Sobolev-type inequalities for a Coulomb-plus-cubic potential in three dimensions

(a) A particle in three dimensions has H = −∇² + V with V = r³/2 − 1/r (ħ²/2m = 1). E₀ is its lowest energy with angular momentum ℓ = 3. Bound E₀ from below by integrals over the classically allowed region.
(b) As in (a), with V = r³/2 − 4/r.
(c) As in (a), with V = r³/2 − 6/r.

Bounds are rounded outwards (lower ones down, upper ones up), and integrals are rounded up. Gaps and percentages come from the rounded numbers as printed.

(a) Writing ψ = r³Yf(r), with Y a spherical harmonic, makes f a radial function in 9 dimensions, with ∇²f = f″ + 8f′/r and weight r⁸.

On the line, a well −v binds with energy at most κ², where κ^(2p − 1) = Cₚ∫vᵖ, C₁ = 1/2, C₂ = 3/16 and C₃ = 5/36 (Keller's sharp form of Sobolev's inequality). In the variable ln r, H ≥ μ says that the well r²(μ − V) binds with κ ≤ 7/2. V increases, so for μ = V(R) it is enough that Cₚ∫r^(2p − 1)(μ − V)ᵖ dr over (0, R) is at most (7/2)^(2p − 1).

With r = Rs, μ − V = a(1 − s³) + b(1/s − 1), where a = R³/2 and b = 1/R. Let Iₚ = ∫r^(2p − 1)(μ − V)ᵖ over (0, R).

I₁ = R²(3a/10 + b/2) = 3R⁵/20 + R/2. At R = 2, with each term rounded up, that is at most 4.8 + 1 = 5.8, within the allowed 7, so E₀ ≥ (1/2)·2³ − 1/2 = 7/2 = 3.5.

I₂ = R⁴(9a²/140 + 5ab/42 + b²/12) = 9R¹⁰/560 + 5R⁶/84 + R²/12. At R = 2.58, with each term rounded up, that is at most 210.1 + 17.6 + 0.6 = 228.3, within the allowed 686/3, so E₀ ≥ (1/2)·2.58³ − 1/2.58 > 8.199.

I₃ = R⁶(a³/60 + 13a²b/330 + 4ab²/105 + b³/60) = R¹⁵/480 + 13R¹¹/1320 + 2R⁷/105 + R³/60. At R = 2.59, with each term rounded up, that is at most 3299 + 347 + 15 + 1 = 3662, within the allowed 151263/40, so E₀ ≥ (1/2)·2.59³ − 1/2.59 > 8.300.

Upper bound. The mean energy of any trial state is at least E₀. The state f = e^(−a²r²/2) has ⟨rⁿ⁺²⟩/⟨rⁿ⟩ = (n + 9)/(2a²) and ⟨r⟩ = 128/(35√π·a), and kinetic energy 9a²/2. So ⟨H⟩ = 9a²/2 + 64/(7√π·a³) − 32a/(35√π), which has a minimum near a = 1.13, and a = 9/8 gives E₀ ≤ 729/128 + 32768/(5103√π) − 36/(35√π) < 8.738.

So 8.300 ≤ E₀ ≤ 8.738, a gap of 7.7% of the kinetic energy (5.70). Numerically (uncertified) E₀ ≈ 8.7286. On the same scale the lower bounds 3.500, 8.199 and 8.300 miss it by 92%, 9.3% and 7.5%, and the upper by 0.16%.

(b) With r = Rs, μ − V = a(1 − s³) + b(1/s − 1), where a = R³/2 and b = 4/R.

I₁ = R²(3a/10 + b/2) = 3R⁵/20 + 2R. At R = 1.8, with each term rounded up, that is at most 2.835 + 3.6 = 6.435, within the allowed 7, so E₀ ≥ (1/2)·1.8³ − 4/1.8 = 1561/2250 > 0.6937.

I₂ = R⁴(9a²/140 + 5ab/42 + b²/12) = 9R¹⁰/560 + 5R⁶/21 + 4R²/3. At R = 2.51, with each term rounded up, that is at most 159.6 + 59.6 + 8.5 = 227.7, within the allowed 686/3, so E₀ ≥ (1/2)·2.51³ − 4/2.51 > 6.3130.

I₃ = R⁶(a³/60 + 13a²b/330 + 4ab²/105 + b³/60) = R¹⁵/480 + 13R¹¹/330 + 32R⁷/105 + 16R³/15. At R = 2.535, with each term rounded up, that is at most 2391 + 1095 + 206 + 18 = 3710, within the allowed 151263/40, so E₀ ≥ (1/2)·2.535³ − 4/2.535 > 6.5673.

Upper bound. The state f = e^(−a²r²/2) has ⟨rⁿ⁺²⟩/⟨rⁿ⟩ = (n + 9)/(2a²) and ⟨r⟩ = 128/(35√π·a), and kinetic energy 9a²/2. So ⟨H⟩ = 9a²/2 + 64/(7√π·a³) − 128a/(35√π), which has a minimum near a = 1.16, and a = 7/6 gives E₀ ≤ 49/8 + 13824/(2401√π) − 64/(15√π) < 6.9662.

So 6.5673 ≤ E₀ ≤ 6.9662, a gap of 6.5% of the kinetic energy (6.10). Numerically (uncertified) E₀ ≈ 6.96414. On the same scale the lower bounds 0.6937, 6.3130 and 6.5673 miss it by 103%, 11% and 6.5%, and the upper by 0.034%.

(c) With r = Rs, μ − V = a(1 − s³) + b(1/s − 1), where a = R³/2 and b = 6/R.

I₁ = R²(3a/10 + b/2) = 3R⁵/20 + 3R. At R = 1.6, with each term rounded up, that is at most 1.573 + 4.8 = 6.373, within the allowed 7, so E₀ ≥ (1/2)·1.6³ − 6/1.6 = −851/500 = −1.702.

I₂ = R⁴(9a²/140 + 5ab/42 + b²/12) = 9R¹⁰/560 + 5R⁶/14 + 3R². At R = 2.45, with each term rounded up, that is at most 125.3 + 77.3 + 18.1 = 220.7, within the allowed 686/3, so E₀ ≥ (1/2)·2.45³ − 6/2.45 > 4.9040.

I₃ = R⁶(a³/60 + 13a²b/330 + 4ab²/105 + b³/60) = R¹⁵/480 + 13R¹¹/220 + 24R⁷/35 + 18R³/5. At R = 2.495, with each term rounded up, that is at most 1883 + 1379 + 413 + 56 = 3731, within the allowed 151263/40, so E₀ ≥ (1/2)·2.495³ − 6/2.495 > 5.3609.

Upper bound. The state f = e^(−a²r²/2) has ⟨rⁿ⁺²⟩/⟨rⁿ⟩ = (n + 9)/(2a²) and ⟨r⟩ = 128/(35√π·a), and kinetic energy 9a²/2. So ⟨H⟩ = 9a²/2 + 64/(7√π·a³) − 192a/(35√π), which has a minimum near a = 1.19, and a = 6/5 gives E₀ ≤ 162/25 + 1000/(189√π) − 1152/(175√π) < 5.7512.

So 5.3609 ≤ E₀ ≤ 5.7512, a gap of 6.1% of the kinetic energy (6.41). Numerically (uncertified) E₀ ≈ 5.74617. On the same scale the lower bounds −1.7020, 4.9040 and 5.3609 miss it by 116%, 13% and 6.0%, and the upper by 0.078%.